LiH³⁺ in a hard spheroid

Let r₁ and r₂ be the distances from z = −0.25 and z = 0.25 on the axis. An electron is kept to r₁ + r₂ < 1.5, with ψ = 0 on the boundary and H = −½∇² − 1/r₁ − 3/r₂, in atomic units. Enclose E, the lowest level with L_z = 1, in the 3D continuum.

Bounds are rounded outwards (lower ones down, upper ones up), as are the least and greatest ratios before they are added. Gaps come from the printed numbers.

Removing the wall and merging the charges gives E ≥ −2.

With ξ, η = (r₁ ± r₂)/0.5 and ψ = (x + iy) f(ξ)g(η), 2r₁r₂(H − ε)ψ/ψ = α(ξ) + β(η), where
  αf = (1 − ξ²)f″ − 4ξf′ − (0.125εξ² + 2ξ)f,
  βg = (η² − 1)g″ + 4ηg′ + (0.125εη² − η)g.
For positive f and g that vanish at the wall, min α + min β ≥ 0 proves E ≥ ε, and max α + max β ≤ 0 proves E ≤ ε, since (H − ε)ψ/ψ then has one sign (Barta). Put ξ = 1 + 2t in f and η = 1 − 2t in g, with derivatives in t from now on. When a quotient's numerator and denominator are expanded in t^j(1 − t)^(n − j), it is a weighted mean of the ratios of their coefficients.

At ε = 10:
  αf = −(t + t²)f″ − (2 + 4t)f′ − (3.25 + 9t + 5t²)f, and a finite α needs f″(1) = −3f′(1),
  f = (1 − t)(141 − 81t − 32t² + 29t³ − 5t⁴) = 141 − 222t + 49t² + 61t³ − 34t⁴ + 5t⁵,
  α = (−14.25 + 32.25t − 56t² − 3.25t³ + 115.25t⁴ − 100t⁵ + 25t⁶)/(141 − 81t − 32t² + 29t³ − 5t⁴),
  with ratios −14.25/141 ≈ −0.1011, −53.25/765 ≈ −0.0696, −108.5/1678 ≈ −0.0647, −189.75/1911 ≈ −0.0993, −121.75/1195 ≈ −0.1019, −27.5/390 ≈ −0.0705, −1/52 ≈ −0.0192.
  βg = −(t − t²)g″ − (2 − 4t)g′ + (0.25 − 3t + 5t²)g,
  g = 13 − 7t² + 2t³,
  β = (3.25 + 3t − 30.75t² + 57.5t³ − 41t⁴ + 10t⁵)/(13 − 7t² + 2t³),
  with ratios 3.25/13 ≈ 0.2500, 19.25/65 ≈ 0.2962, 13.75/123 ≈ 0.1118, 15.75/111 ≈ 0.1419, 10/48 ≈ 0.2083, 2/8 ≈ 0.2500.
Since −0.102 + 0.111 > 0, E ≥ 10.

At ε = 12:
  αf = −(t + t²)f″ − (2 + 4t)f′ − (3.5 + 10t + 6t²)f,
  f = (1 − t)(5 − 2t − 2t² + t³) = 5 − 7t + 3t³ − t⁴,
  α = (−3.5 − t + 3t² + ½t³ + 2t⁴ − 6t⁵)/(5 − 2t − 2t² + t³),
  with ratios −3.5/5 ≈ −0.700, −18.5/23 ≈ −0.804, −36/40 ≈ −0.900, −31.5/33 ≈ −0.955, −9.5/13 ≈ −0.731, −5/2 ≈ −2.500.
  βg = −(t − t²)g″ − (2 − 4t)g′ + (0.5 − 4t + 6t²)g,
  g = 3 + t − 3t² + t³,
  β = (−0.5 + 10.5t − 29.5t² + 36.5t³ − 22t⁴ + 6t⁵)/(3 + t − 3t² + t³),
  with ratios −0.5/3 ≈ −0.167, 8/16 ≈ 0.500, 7.5/31 ≈ 0.242, 6/28 ≈ 0.214, 2/12 ≈ 0.167, 1/2 ≈ 0.500.
Since −0.70 + 0.50 < 0, E ≤ 12.

Polynomials fitted to flatten α and β do better, and are checked exactly. Numerical solutions guide the fits and each ε. The ranges are taken at ε ≈ E, and gaps are relative to the rise 12.3 above the free level for charge 4.
degree | range of α | range of β | lower | upper | relative gap | seconds
2 | 5.8 | 0.23 | 9 | 27 | 1.5 | 0.08
3 | 0.96 | 0.032 | 9.0 | 14.1 | 0.41 | 0.2
4 | 0.16 | 0.0043 | 10.09 | 10.61 | 0.042 | 0.1
6 | 0.0011 | 3.6e-5 | 10.3215 | 10.3249 | 2.8e-4 | 0.2
8 | 3.3e-5 | 1.7e-7 | 10.323161 | 10.323256 | 7.7e-6 | 0.2
11 | 2.1e-7 | 1.0e-11 | 10.32320795 | 10.32320854 | 4.8e-8 | 0.2
α and β approach the separation constants −0.2070 and 0.2070 (uncertified).

Varying the wall's ξ:
wall's ξ | lower | upper
2.4 | 21.5253 | 21.5254
3 | 10.3232 | 10.3233
3.8 | 4.1286 | 4.1287
4.6 | 1.3875 | 1.3876